Bottom of the lowest band, from local energies, in a tetragonal lattice with space group P4₂/n

A particle in the infinite continuum has H = −∇² + V, where

V = −2.5 C₁ + C₂
C₁ = cos x cos y cos z
C₂ = sin(2x + y) sin z + sin(x − 2y) sin z

The coordinates are the phases bᵢ·r of the cell's reciprocal basis, so ∇² = ∂x² + ∂y² + 0.75∂z², with energies in units of ħ²b₁²/2m. Reciprocal vectors G = (h, j, l) have integer entries, and |G|² = h² + j² + 0.75l². Bound the least energy E₀, which is measured from V's mean.

Bounds and percentage ranges are rounded outwards (lower limits down, upper ones up). Percentages come from the printed numbers.

Term by term V ≥ −(2.5×1 + 1×2) = −4.5, and subdividing the cell proves V ≥ v = −2.64. To improve on E₀ ≥ −2.64, write H = (∇ + ∇S)†·(∇ + ∇S) + ε, with S real and periodic. Here ε = V + ∇²S − |∇S|² is the local energy of exp(−S). The first term is nonnegative and annihilates exp(−S), so min ε ≤ E₀ ≤ max ε (Barta).

Build S from C₁ and C₂. Each symmetrized wave C below has −∇²C = tC, so its coefficient in ∇Cᵢ·∇Cⱼ is that in CᵢCⱼ times (tᵢ + tⱼ − t)/2.

wave | t | size at most
C₁ | 2.75 | 1
C₂ | 5.75 | 2
C₃ = cos 2z | 3 | 1
C₄ = cos 2x + cos 2y | 4 | 2
C₅ = sin x sin 2z − sin y sin 2z | 4 | 2
C₆ = cos 2x cos 2z + cos 2y cos 2z | 7 | 2
C₇ = cos 2x cos 2y | 8 | 1
C₈ = sin(2x − y) sin 2z + sin(x + 2y) sin 2z | 8 | 2
C₉ = cos(3x − y) − cos(x + 3y) | 10 | 2
C₁₀ = cos 2x cos 2y cos 2z | 11 | 1
C₁₁ = sin 3x sin 2z − sin 3y sin 2z | 12 | 2
C₁₂ = cos(3x − y) cos 2z − cos(x + 3y) cos 2z | 13 | 2
C₁₃ = sin(3x + 2y) sin 2z + sin(2x − 3y) sin 2z | 16 | 2
C₁₄ = cos(4x + 2y) + cos(2x − 4y) | 20 | 2
C₁₅ = cos(4x + 2y) cos 2z + cos(2x − 4y) cos 2z | 23 | 2

C₁² = 1/8 + (1/8) C₃ + (1/8) C₄ + (1/8) C₆ + (1/8) C₇ + (1/8) C₁₀, so |∇C₁|² = 11/32 + (5/32) C₃ + (3/32) C₄ − (3/32) C₆ − (5/32) C₇ − (11/32) C₁₀
C₁C₂ = (1/8) C₅ + (1/8) C₈ + (1/8) C₁₁ + (1/8) C₁₃, so ∇C₁·∇C₂ = (9/32) C₅ + (1/32) C₈ − (7/32) C₁₁ − (15/32) C₁₃
C₂² = 1/2 − (1/2) C₃ − (1/2) C₉ + (1/2) C₁₂ − (1/4) C₁₄ + (1/4) C₁₅, so |∇C₂|² = 23/8 − (17/8) C₃ − (3/8) C₉ − (3/8) C₁₂ + (17/16) C₁₄ − (23/16) C₁₅

For S = s₁C₁ + s₂C₂, ε has mean −0.34375 s₁² − 2.875 s₂², and its terms include C₁ times −2.5 − 2.75 s₁ and C₂ times 1 − 5.75 s₂.

The coefficients −10/11 and 4/23 would make ∇²S cancel V. Tuned for a term-by-term estimate, S = −0.75 C₁ + 0.17 C₂ gives
ε = −0.276446875 − 0.4375 C₁ + 0.0225 C₂ − 0.026478125 C₃ − 0.052734375 C₄ + 0.07171875 C₅ + 0.052734375 C₆ + 0.087890625 C₇ + 0.00796875 C₈ + 0.0108375 C₉ + 0.193359375 C₁₀ − 0.05578125 C₁₁ + 0.0108375 C₁₂ − 0.11953125 C₁₃ − 0.03070625 C₁₄ + 0.04154375 C₁₅.
The waves add up to at most 1.6991 in size, so E₀ ≥ −1.976.

Tuned for the true minimum, S = −0.7 C₁ + 0.15 C₂ gives
ε = −0.233125 − 0.575 C₁ + 0.1375 C₂ − 0.02875 C₃ − 0.0459375 C₄ + 0.0590625 C₅ + 0.0459375 C₆ + 0.0765625 C₇ + 0.0065625 C₈ + 0.0084375 C₉ + 0.1684375 C₁₀ − 0.0459375 C₁₁ + 0.0084375 C₁₂ − 0.0984375 C₁₃ − 0.02390625 C₁₄ + 0.03234375 C₁₅.
Subdivision proves −0.746 ≤ ε ≤ 0.58 everywhere.

Since min ε is concave in S, it can be maximized numerically, and then proved by subdivision. The listed waves join S in order of their terms' sizes in the last ε above. The shortfall is measured from the upper end of −0.3698 ≤ E₀ ≤ −0.3697, which Ritz's method and a Schur complement give in 451 fully symmetric functions (the ground state is positive, so it has that symmetry).

waves in S | rounded coefficients of C₁, C₂ | E₀ ≥ | relative shortfall | time
C₁ and C₂ | −0.70, 0.15 | −0.746 | 102% | 0.1 s
+ C₁₀, C₁₃ | −0.77, 0.18 | −0.608 | 64% | 0.7 s
+ C₄, C₅, C₆ | −0.84, 0.16 | −0.586 | 59% | 0.9 s
+ C₃, C₇, C₈, C₉, C₁₁, C₁₂, C₁₄, C₁₅ | −0.86, 0.17 | −0.450 | 22% | 0.8 s
+ 15 more from the previous row's ε | −0.90, 0.17 | −0.407 | 10% | 1.1 s

Second-order perturbation theory gives −2.5²×(1/8)/2.75 − 1²×(1/2)/5.75 ≈ −0.37105, which is provably too low, by 0.33% to 0.37% of |E₀|.

Scale V by λ, and compare the first row's bound and relative shortfall with those of the Schur complement on the 11 functions of least t, which lowers λV among the rest to a floor proved afresh for each λ. Barta's bounds use the unrounded coefficients.

λ | E₀ at most | floor of λV | rounded coefficients in S | Barta | Schur
0.25 | −0.0231917 | −0.658 | −0.22, 0.043 | −0.0603 (160%) | −0.0231964 (0.020%)
1 | −0.3697 | −2.64 | −0.70, 0.15 | −0.746 (102%) | −0.3748 (1.4%)
4 | −4.61 | −10.6 | −1.6, 0.41 | −5.75 (25%) | −6.17 (34%)
16 | −29.4 | −42.2 | −3.3, 0.99 | −31.3 (6.5%) | −42.4 (44%)

Barta's bound is the higher only at λ = 4 and 16.